Consistent marginals for the self-dual ANNNI chain

Each site n ∈ ℤ has a spin ½, with Pauli matrices Xₙ, Yₙ, Zₙ, and

H = Σₙ [−XₙXₙ₊₁ − Zₙ − 0.5 (ZₙZₙ₊₁ + XₙXₙ₊₂)].

Bound the ground-state energy per site, e, by requiring a cluster's density matrix to look translation invariant.

Gaps and percentages come from the printed, rounded numbers, unless stated otherwise.

On sites 1…4, sharing each term equally among its copies gives

K = −(1/3) (X₁X₂ + X₂X₃ + X₃X₄) − (1/4) (Z₁ + Z₂ + Z₃ + Z₄ + X₁X₃ + X₂X₄) − (1/6) (Z₁Z₂ + Z₂Z₃ + Z₃Z₄),

whose translates add up to H. The sectors of K begin at −1.93913 for even parity of the number of steps down from all spins up and −1.662 for odd. So e ≥ −1.9392 (bounds are verified and rounded outwards). Averaged over translations, the true state has the same reduced density matrix (marginal) on sites 1, 2, 3 and on 2, 3, 4, and minimizing ⟨K⟩ under that condition raises the bound to −1.9143. To see what matters, each row below requires one more operator to have the same mean on all its copies in the cluster. Each was picked for its gain and simplicity, from up to 13 tried at that step.

operator | copies' means in the previous optimal density matrix | e ≥ | part of the full gain so far
Zₙ | 0.70, 0.61, 0.61, 0.70 | −1.9269 | 49%
XₙXₙ₊₁ | 0.69, 0.61, 0.69 | −1.9143 | 100%

The multipliers of these conditions add terms that cancel between translates. Rounded, they give the certificate

K′ = −0.18 X₁X₂ − 0.64 X₂X₃ − 0.18 X₃X₄ − 0.02 Z₁ − 0.48 Z₂ − 0.48 Z₃ − 0.02 Z₄ − 0.16 Z₁Z₂ − 0.18 Z₂Z₃ − 0.16 Z₃Z₄ − 0.25 X₁X₃ − 0.25 X₂X₄.

The sectors of K′ begin at −1.91432 for even parity and −1.788 for odd. So e ≥ −1.9144. The last row's −1.9143 uses the multipliers before rounding, in a separate certificate.

On sites 1…5, equal shares give −1.9091, and equal marginals on 1…4 and on 2…5 give −1.8771.

operator | copies' means in the previous optimal density matrix | e ≥ | part of the full gain so far | lost if only this row is dropped (from unrounded values)
ZₙZₙ₊₁ | 0.68, 0.56, 0.56, 0.68 | −1.8861 | 72% | 1%
Zₙ | 0.70, 0.62, 0.59, 0.62, 0.70 | −1.8795 | 93% | 14%
XₙXₙ₊₁ | 0.654, 0.643, 0.643, 0.654 | −1.8775 | 99% | 6%

Rounded, the multipliers of these conditions give

K″ = −0.1 X₁X₂ − 0.4 X₂X₃ − 0.4 X₃X₄ − 0.1 X₄X₅ − 0.25 Z₂ − 0.5 Z₃ − 0.25 Z₄ − 0.1 Z₁Z₂ − 0.15 Z₂Z₃ − 0.15 Z₃Z₄ − 0.1 Z₄Z₅ − 0.15 X₁X₃ − 0.2 X₂X₄ − 0.15 X₃X₅.

The sectors of K″ begin at −1.8780 for even parity and −1.813 for odd. So e ≥ −1.8780. The last row's −1.8775 uses the multipliers before rounding, and the full −1.8771 uses all the conditions, in separate certificates.

Matrix-product states of bond dimension χ give e ≤ −1.815 (χ = 2) and −1.818 (χ = 4 to 32). The best product state found has −1.7500, so the correlation energy is about 0.0680. The table's three lower bounds impose no condition, equal means for the terms of H, and equal marginals. The gap from the third to −1.818 is given relative to the correlation energy.

cluster | states | no condition | terms of H | marginals | gap | time
1, 2, 3 | 8 | −2.005 | −2 | −2 | 268% | 0.4 s
1…4 | 16 | −1.9392 | −1.9143 | −1.9143 | 142% | 0.03 s
1…5 | 32 | −1.9091 | −1.8771 | −1.8771 | 87% | 0.04 s
1…6 | 64 | −1.892 | −1.859 | −1.859 | 60% | 0.08 s
1…7 | 128 | −1.880 | −1.848 | −1.848 | 44% | 0.7 s

Hence −1.848 ≤ e ≤ −1.818. The lower bound comes from the marginals on sites 1…7, by a separate certificate that is not printed. On sites 1…7, operators outside H add nothing to the digits of −1.848.

uncertified mean | optimum on 4 spins | on 7 | trial state
XₙXₙ₊₁ | 0.651 | 0.640 | 0.635
Zₙ | 0.651 | 0.640 | 0.634
ZₙZₙ₊₁ | 0.612 | 0.567 | 0.549
XₙXₙ₊₂ | 0.612 | 0.567 | 0.549

The optimum has entropy under 0.01 bits on sites 1…4 but 0.67 on 1, 2, 3, a drop that no translation-invariant state can have. On 1…7 the drop is 0.68 bits.

With coefficient g on O = XₙXₙ₊₂, equal marginals within sites 1…6 and freshly optimized trial states with χ ≤ 16 give:

g | e ≥ | e ≤ | product state | gap | ⟨O⟩ at the optimum | in the trial state
−0.25 | −1.740 | −1.721 | −1.583 | 14% | 0.372 | 0.282
−0.5 | −1.859 | −1.818 | −1.7500 | 60% | 0.574 | 0.550
−0.75 | −2.023 | −1.991 | −1.950 | 78% | 0.727 | 0.777
−1 | −2.217 | −2.196 | −2.167 | 72% | 0.821 | 0.856
−1.5 | −2.6535 | −2.6445 | −2.6250 | 46% | 0.911 | 0.924